Forces and potentials from energy bounds for ¹Ag, ³B₃u and ¹B₃u in BeH₄⁶⁺ (flat bow tie, R = 1.5 bohr)

Two electrons move in the continuum around fixed nuclei: the equilateral triangles Be–H(1)–H(2) and Be–H(3)–H(4), of side R, point in opposite directions from Be, in one plane, with H(1) on the same side as H(3), where R = 1.5. In atomic units Ĥ = h₁ + h₂ + 1/r₁₂, with h = −∇²/2 − 4/r_Be − 1/r_H(1) − 1/r_H(2) − 1/r_H(3) − 1/r_H(4). Energies omit the nuclear repulsion, 2·1/1.5 + 4·4/1.5 + 2·1/2.598 + 2·1/3 ≈ 13.436. The point group is D2h, with Be at (0, 0, 0) and H(1) at (−1.30, 0.75, 0) and the others placed by symmetry. In each of the sectors ¹Ag (totally symmetric), ³B₃u (transforming like x) and ¹B₃u, the levels are E₀ ≤ E₁ ≤ …, with each multiplet counted once. What does an enclosure of E₀ prove about the exact state?

Bounds are rounded outwards (lower ones and ρ down, upper ones up), and the factor 2λ + 2c − s is rounded up. Relative widths come from the printed numbers.

Certified lower bounds on the levels of h include −10.678 (1ag), −4.969 (1b₃u), −4.661 (2ag), −3.159 (3ag), −2.851 (2b₃u) and −2.058 (3b₃u). Their sums bound the levels of Ĥ, as the repulsion is positive. Bazley's projection, 1/r₁₂ ≥ (Q r₁₂ Q)⁻¹ with Q spanned by the pairs of 43 orbitals, restores part of it:

sector | some low configurations without repulsion | Bazley's E₀ ≥ | Bazley's E₁ ≥
¹Ag | (1ag)² −21.356, 1ag 2ag −15.339, 1ag 3ag −13.837 | −19.213 | −14.444
³B₃u | 1ag 1b₃u −15.647, 1ag 2b₃u −13.529, 1ag 3b₃u −12.736 | −14.777 | −12.891
¹B₃u | 1ag 1b₃u −15.647, 1ag 2b₃u −13.529, 1ag 3b₃u −12.736 | −14.703 | −12.834

A normalized ψ of K correlated Gaussians has λ = ⟨Ĥ⟩ and r = (Ĥ − λ)ψ. Even with half its kinetic energy, h is certified to stay above −21. So with T the electrons' kinetic energy and any s > 0, Ĥ + c ≥ (T + s)/2 for c = 42 + s/2. Given ρ ≤ E₁ and μ ≥ ⟨r|(Ĥ + c)⁻¹|r⟩, the weighted Temple inequality bounds λ − E₀ by ε = μ(ρ + c)/(ρ − λ). Where Bazley's bound on E₀ is closer, ε is the distance to that. The part χ of ψ orthogonal to the exact state lies above ρ and has ⟨χ|Ĥ − E₀|χ⟩ ≤ ε, so ‖χ‖² ≤ b = ε/(ρ − λ) and ⟨χ|T|χ⟩ ≤ τ = 2ε + (2λ + 2c − s)b. By hydrogen's inequality ⟨χ|1/r|χ⟩ ≤ ‖χ‖‖∇χ‖, its 1/r₁₂ is at most √(bτ), and its Σ1/r over both electrons twice that. For an operator A ≥ 0, √⟨A⟩ obeys the triangle inequality, so the exact mean lies between the two values (√⟨ψ|A|ψ⟩ ± √⟨χ|A|χ⟩)², once the larger is divided by 1 − b. Each step is rounded outwards, with μ covering the rounding of λ, and each ± has one more unit in its last digit for the rounding of the root before it.

¹Ag has ρ = −14.444, s = 10 and c = 47. Some smaller bases give:

K | λ | μ | ε | b | τ | √(T in ψ) ± √τ | exact T
16 | −18.9918 | 0.00277 | 0.0199 | 0.00438 | 0.242 | 3.694 ± 0.493 | [10.2, 17.7]
32 | −18.99288 | 0.000227 | 0.00163 | 0.000359 | 0.0198 | 3.693 ± 0.142 | [12.6, 14.8]
64 | −18.9929625 | 1.05×10⁻⁵ | 0.0000752 | 1.66×10⁻⁵ | 0.000915 | 3.6934 ± 0.0304 | [13.41, 13.87]

At K = 128 (58 s), λ = −18.99296605 and μ = 1.08×10⁻⁶. Rounding up, ε = 0.00000773, b = 0.00000773/4.54896605 = 1.70×10⁻⁶, τ = 2·0.00000773 + 46.02·1.70×10⁻⁶ = 9.37×10⁻⁵ and √(bτ) = 1.27×10⁻⁵.

A | mean in ψ | its root ± √(bound in χ) | exact mean | relative width
T | 13.641483 | 3.69344 ± 0.00969 | [13.57, 13.72] | 1.1%
1/r₁₂ | 2.188403 | 1.47933 ± 0.00358 | [2.177, 2.200] | 1.1%
Σ1/r_Be | 7.370003 | 2.71477 ± 0.00505 | [7.342, 7.398] | 0.76%
Σ1/r_H(1) | 1.335710 | 1.15573 ± 0.00505 | [1.324, 1.348] | 1.8%

³B₃u has ρ = −12.891, s = 10 and c = 47. Some smaller bases give:

K | λ | μ | ε | b | τ | √(T in ψ) ± √τ | exact T
16 | −14.752 | 0.00654 | 0.025 | 0.0135 | 0.786 | 3.110 ± 0.888 | [4, 17]
32 | −14.7555 | 0.000768 | 0.0141 | 0.00757 | 0.441 | 3.111 ± 0.666 | [5.9, 14.4]
64 | −14.75586 | 7.48×10⁻⁵ | 0.00137 | 0.000735 | 0.0428 | 3.111 ± 0.208 | [8.4, 11.1]

At K = 128 (54 s), λ = −14.755888 and μ = 8.27×10⁻⁶. Rounding up, ε = 0.000152, b = 0.000152/1.864888 = 8.16×10⁻⁵, τ = 2·0.000152 + 54.49·8.16×10⁻⁵ = 0.00476 and √(bτ) = 0.000624.

A | mean in ψ | its root ± √(bound in χ) | exact mean | relative width
T | 9.67592 | 3.1106 ± 0.0691 | [9.25, 10.12] | 9.0%
1/r₁₂ | 0.83667 | 0.9147 ± 0.0251 | [0.791, 0.884] | 11%
Σ1/r_Be | 4.87393 | 2.2077 ± 0.0355 | [4.71, 5.04] | 6.8%
Σ1/r_H(1) | 1.44319 | 1.2013 ± 0.0355 | [1.35, 1.53] | 12%

¹B₃u has ρ = −12.834, s = 10 and c = 47. Some smaller bases give:

K | λ | μ | ε | b | τ | √(T in ψ) ± √τ | exact T
16 | −14.665 | 0.00674 | 0.038 | 0.0208 | 1.22 | 3.12 ± 1.12 | [4, 19]
32 | −14.6679 | 0.000789 | 0.0147 | 0.00802 | 0.468 | 3.119 ± 0.686 | [5.9, 14.6]
64 | −14.66826 | 8.20×10⁻⁵ | 0.00153 | 0.000835 | 0.0488 | 3.120 ± 0.222 | [8.3, 11.2]

At K = 128 (54 s), λ = −14.668291 and μ = 1.04×10⁻⁵. Rounding up, ε = 0.000194, b = 0.000194/1.834291 = 0.000106, τ = 2·0.000194 + 54.67·0.000106 = 0.00619 and √(bτ) = 0.000811.

A | mean in ψ | its root ± √(bound in χ) | exact mean | relative width
T | 9.73128 | 3.1195 ± 0.0788 | [9.24, 10.24] | 10%
1/r₁₂ | 0.88315 | 0.9398 ± 0.0286 | [0.83, 0.94] | 12%
Σ1/r_Be | 4.87666 | 2.2083 ± 0.0404 | [4.69, 5.06] | 7.6%
Σ1/r_H(1) | 1.44402 | 1.2017 ± 0.0404 | [1.34, 1.55] | 15%

The total energy E is E₀ ∈ [λ − ε, λ] plus the centres' own [13.4364, 13.4365]. The virial theorem gives the force on a uniform stretch, −R dE/dR = E + ⟨T⟩:

state | E | E + ⟨T⟩ | dE/dR | the frame tends to
¹Ag | [−5.5566, −5.5564] | [8.0134, 8.1636] | [−5.45, −5.34] | expand
³B₃u | [−1.3197, −1.3193] | [7.9303, 8.8007] | [−5.87, −5.28] | expand
¹B₃u | [−1.2321, −1.2317] | [8.0079, 9.0083] | [−6.01, −5.33] | expand

The exact means are ordered (with chains of overlapping ones in braces) as follows.
T: {¹B₃u, ³B₃u} < ¹Ag
1/r₁₂: {³B₃u, ¹B₃u} < ¹Ag
Σ1/r_Be: {¹B₃u, ³B₃u} < ¹Ag
Σ1/r_H(1): {¹Ag, ¹B₃u, ³B₃u}, where ¹Ag lies below ³B₃u